Stability against breakup of charges (+2, −1, −2, +1) of masses (3, 2, 2, 1)

Four point charges move in continuous three-dimensional space, with H = Σ pᵢ²/2mᵢ + Σᵢ<ⱼ qᵢqⱼ/rᵢⱼ and ħ = 1. Particles 1 to 4 have charges +2, −1, −2, +1 and masses 3, 2, 2, 1. E is the bottom of the spectrum, at zero total momentum. Labels such as 12 name groups of particles. Is there a bound state, and by how much?

All bounds are rounded outwards (lower ones down, upper ones up). Percentages come from the printed numbers and, except the first trial function's, are rounded down.

By the HVZ theorem the continuum starts at the lowest breakup into two fragments. A trial energy proves binding only against lower bounds on those. A fragment with no attraction counts as 0, and a pair with attraction −g/r and ν = 1/mᵢ + 1/mⱼ has −g²/(2ν). Triples are bounded below by a verified local energy (Barta) or by their pairs. Upper bounds come from Gaussians or from their own breakups. Rounded outwards:
12: g = 2, ν = 5/6, energy −2.4
13: g = 4, ν = 5/6, energy −9.6
24: g = 1, ν = 1.5, energy [−0.333334, −0.333333]
34: g = 2, ν = 1.5, energy [−1.333334, −1.333333]
123: [−9.613120, −9.600000], not shown to be below its pair 13
124: [−2.402860, −2.400000], not shown to be below its pair 12
134: [−9.613920, −9.600000], not shown to be below its pair 13
234: [−1.334930, −1.333333], not shown to be below its pair 34

The breakups are:
fragments | their charges | energy
13 + 24 | 0, 0 | [−9.933334, −9.933333]
134 + 2 | +1, −1 | [−9.613920, −9.600000]
123 + 4 | −1, +1 | [−9.613120, −9.600000]
12 + 34 | +1, −1 | [−3.733334, −3.733333]
124 + 3 | +2, −2 | [−2.402860, −2.400000]
234 + 1 | −2, +2 | [−1.334930, −1.333333]
14 + 23 | +3, −3 | 0
The lowest is 13 + 24.

A first trial function is exp(−Σ aᵢⱼrᵢⱼ²), with a₁₂ = 0.011, a₁₃ = 6.5, a₂₄ = 0.12, a₃₄ = 0.0034 and the rest zero. Its kinetic energy is (3/2)Σaν ≈ (3/2)(0.011 × 5/6 + 6.5 × 5/6 + 0.12 × 1.5 + 0.0034 × 1.5) ≈ 8.42. Each ⟨1/r⟩ is √(8/(πΩ)), where Ω is the pair's resistance in a network of conductances aᵢⱼ: Ω₁₂ = 69.91, Ω₁₃ = 0.1538, Ω₁₄ = 74.21, Ω₂₃ = 69.99, Ω₂₄ = 8.157, Ω₃₄ = 74.29. The potential energy is −2 × 0.1909 − 4 × 4.069 + 2 × 0.1852 + 2 × 0.1907 − 0.5587 − 2 × 0.1851 ≈ −16.83. The total, about −8.41, is 15% short of −9.933334.

Sums of such Gaussians, with every aᵢⱼ locally optimized as a random search adds terms, under a growing cap on their widths, give in ball arithmetic the upper bounds U. Margins are relative, and rounded down.
Gaussians | U | margin below −9.933334 | seconds
1 | −8.4299 | −15.2% | 0.05
3 | −9.8236 | −1.11% | 0.2
8 | −9.9168 | −0.167% | 0.4
20 | −9.932579 | −0.00761% | 1
60 | −9.933232 | −0.00103% | 2.4
200 | −9.933281 | −5.34×10⁻⁴% | 8.3

The best U stays 5.2×10⁻⁵ above the fragments' upper bound, with ⟨r₃₄⟩ = 110 in the last trial state. So no binding is found, though these bounds don't exclude it. A separate splitting of H into triples gives E ≥ −9.974, so the binding energy is at most 0.0407.